Ranking six arrangements of two electrons on charges 1, 1, 1, 1 and 1/2 at R = 2 bohr

Two electrons (three for doublets and quartets) move in the continuum around fixed charges Z = 1, 1, 1, 1 and 1/2. In atomic units Ĥ is the sum of h = −∇²/2 − ΣZ/r for each electron and the Coulomb energies among the electrons and among the centres. With R = 2, the shapes are:
(a) X(1) and X(2) are the poles of a trigonal bipyramid with every edge R, and X(3), X(4) and X(5) go round its equator, with charges (1, 1, 1, 1, 1/2) (C2v, with X(1) at (0, 1.63, 0.13))
(b) X(1) and X(2) are the poles of a trigonal bipyramid with every edge R, and X(3), X(4) and X(5) go round its equator, with charges (1, 1/2, 1, 1, 1) (C3v)
(c) X(2), X(3), X(4) and X(5) go round a square, at a distance R from X(1) at its centre, with charges (1, 1, 1, 1, 1/2) (C2v, in the yz plane)
(d) X(2), X(3), X(4) and X(5) go round a square, at a distance R from X(1) at its centre, with charges (1/2, 1, 1, 1, 1) (D4h, in the xy plane, with X(2) at (2.00, 0, 0))
(e) X(2), X(3), X(4) and X(5) form a regular tetrahedron, at a distance R from X(1) at its centre, with charges (1, 1, 1, 1, 1/2) (C3v)
(f) X(2), X(3), X(4) and X(5) form a regular tetrahedron, at a distance R from X(1) at its centre, with charges (1/2, 1, 1, 1, 1) (Td)
How are their lowest singlets, triplets, doublets and quartets ordered?

Bounds are rounded outwards (lower ones down, upper ones up). Widths come from the printed bounds.

Each shape's own Coulomb energy, and certified bounds on its lowest one-electron levels, are:

shape | centres' energy | lower bounds on the levels of h
(a) | 4·(1/2)/2 + 5·1/2 + 1/3.266 ≈ 3.806 | 1a₁ −2.5226, 1b₂ −1.9053, 1b₁ −1.7943
(b) | 3·(1/2)/2 + 6·1/2 + (1/2)/3.266 ≈ 3.903 | 1a₁ −2.5883, 2a₁ −1.8319, 1e −1.8091
(c) | (1/2)/2 + 3·1/2 + 2·(1/2)/2.828 + 2·1/2.828 + (1/2)/4 + 1/4 ≈ 3.186 | 1a₁ −2.2549, 1b₂ −1.7293, 2a₁ −1.6511
(d) | 4·(1/2)/2 + 4·1/2.828 + 2·1/4 ≈ 2.914 | 1a₁g −2.0260, 1eu −1.6465, 1b₁g −1.3649
(e) | (1/2)/2 + 3·1/2 + 3·(1/2)/3.266 + 3·1/3.266 ≈ 3.128 | 1a₁ −2.2410, 1e −1.6574, 2a₁ −1.4641
(f) | 4·(1/2)/2 + 6·1/3.266 ≈ 2.837 | 1a₁ −2.0014, 1t₂ −1.5613, 2a₁ −1.1018

The electrons' repulsion is positive, so filling those levels gives a lower bound, called bare. Bazley's bound restores part of the repulsion, by the Cauchy–Schwarz inequality 1/r₁₂ ≥ (Q r₁₂ Q)⁻¹ on a set Q of orbital pairs. Correlated Gaussians give the upper bound. If that lies below Bazley's bound ρ on the next level of the same symmetry (or a later one, if several are treated together), their residual, weighted by the inverse kinetic energy, gives a third lower bound (Temple and Lehmann). The lowest singlet has no node and so is totally symmetric, while for other spins the lower bounds are taken over every symmetry and Gaussians are tried in the likeliest. The leading configurations' weights are uncertified. Energies below include the centres' own, unrounded. Each enclosure's width is divided by the difference between the table's highest and lowest upper bounds, and braces group chains of overlapping enclosures.

singlet | lowest found | bare | Bazley | best enclosure | width
(a) | ¹A₁ (1a₁)² 95% | −1.240 | −0.631 | [−0.60730422, −0.60729614] | 0.0060%
(b) | ¹A₁ (1a₁)² 96% | −1.274 | −0.648 | [−0.6237707, −0.6237152] | 0.041%
(c) | ¹A₁ (1a₁)² 92% | −1.325 | −0.740 | [−0.719988, −0.719560] | 0.32%
(d) | ¹A₁g (1a₁g)² 93% | −1.138 | −0.659 | [−0.6483960, −0.6483841] | 0.0088%
(e) | ¹A₁ (1a₁)² 92% | −1.355 | −0.766 | [−0.7424326, −0.7423868] | 0.034%
(f) | ¹A₁ (1a₁)² 93% | −1.166 | −0.683 | [−0.6686731, −0.6686399] | 0.025%

So (e) < (c) < (f) < (d) < (b) < (a), with (e) the lowest of these by at least 0.0223988. Of 15 comparisons with the upper bounds, the bare bounds settle 0, Bazley's 14 and the best 15. Without the centres' energy the order is (b) < (a) < (c) < (e) < (d) < (f).

triplet | lowest found | bare | Bazley | best enclosure | width
(a) | ³B₂ 1a₁ 1b₂ 98% | −0.622 | −0.204 | [−0.19388734, −0.19387959] | 0.0023%
(b) | ³A₁ 1a₁ 2a₁ 98% | −0.518 | −0.080 | [−0.068917, −0.068719] | 0.058%
(c) | ³B₂ 1a₁ 1b₂ 98% | −0.799 | −0.415 | [−0.408347, −0.408127] | 0.064%
(d) | ³Eu 1a₁g 1eu 98% | −0.759 | −0.415 | [−0.4112161, −0.4111645] | 0.015%
(e) | ³E 1a₁ 1e 98% | −0.771 | −0.383 | [−0.372419, −0.372279] | 0.041%
(f) | ³T₂ 1a₁ 1t₂ 98% | −0.726 | −0.378 | [−0.3701377, −0.3701101] | 0.0081%

So (d) < (c) < (e) < (f) < (a) < (b), with (d) the lowest of these by at least 0.0028175. Of 15 comparisons with the upper bounds, the bare bounds settle 0, Bazley's 13 and the best 15. Without the centres' energy the order is (a) < (b) < (c) < (e) < (d) < (f).

doublet | lowest found | bare | Bazley | best enclosure | width
(b) | ²A₁ | −3.106 | −1.559 | [−1.5536, −1.5129] | 43%
(d) | ²Eu | −2.785 | −1.562 | [−1.54996, −1.53997] | 11%
(e) | ²E | −3.012 | −1.629 | [−1.629, −1.5885] | 43%
(f) | ²T₂ | −2.727 | −1.520 | [−1.5165, −1.4936] | 24%

No doublet was sought for (a) or (c). For the others (e) < {(b), (d), (f)}, with (e) the lowest of these by at least 0.0349. Within braces, (d) lies below (f). Of 6 comparisons with the upper bounds, the bare bounds settle 0, Bazley's 4 and the best 4. Without the centres' energy the order is (b) < (e) < (d) < (f).

quartet | lowest found | bare | Bazley | best enclosure | width
(b) | ⁴E | −2.327 | −1.034 | [−1.034, −1.0094] | 6.7%
(d) | ⁴A₂g | −2.405 | −1.383 | [−1.37697, −1.37391] | 0.84%
(e) | ⁴A₂ | −2.428 | −1.339 | [−1.32580, −1.31901] | 1.9%
(f) | ⁴T₁ | −2.287 | −1.287 | [−1.27725, −1.27151] | 1.6%

No quartet was sought for (a) or (c). For the others (d) < (e) < (f) < (b), with (d) the lowest of these by at least 0.04811. Of 6 comparisons with the upper bounds, the bare bounds settle 0, Bazley's 6 and the best 6. Without the centres' energy the order is (b) < (e) < (d) < (f).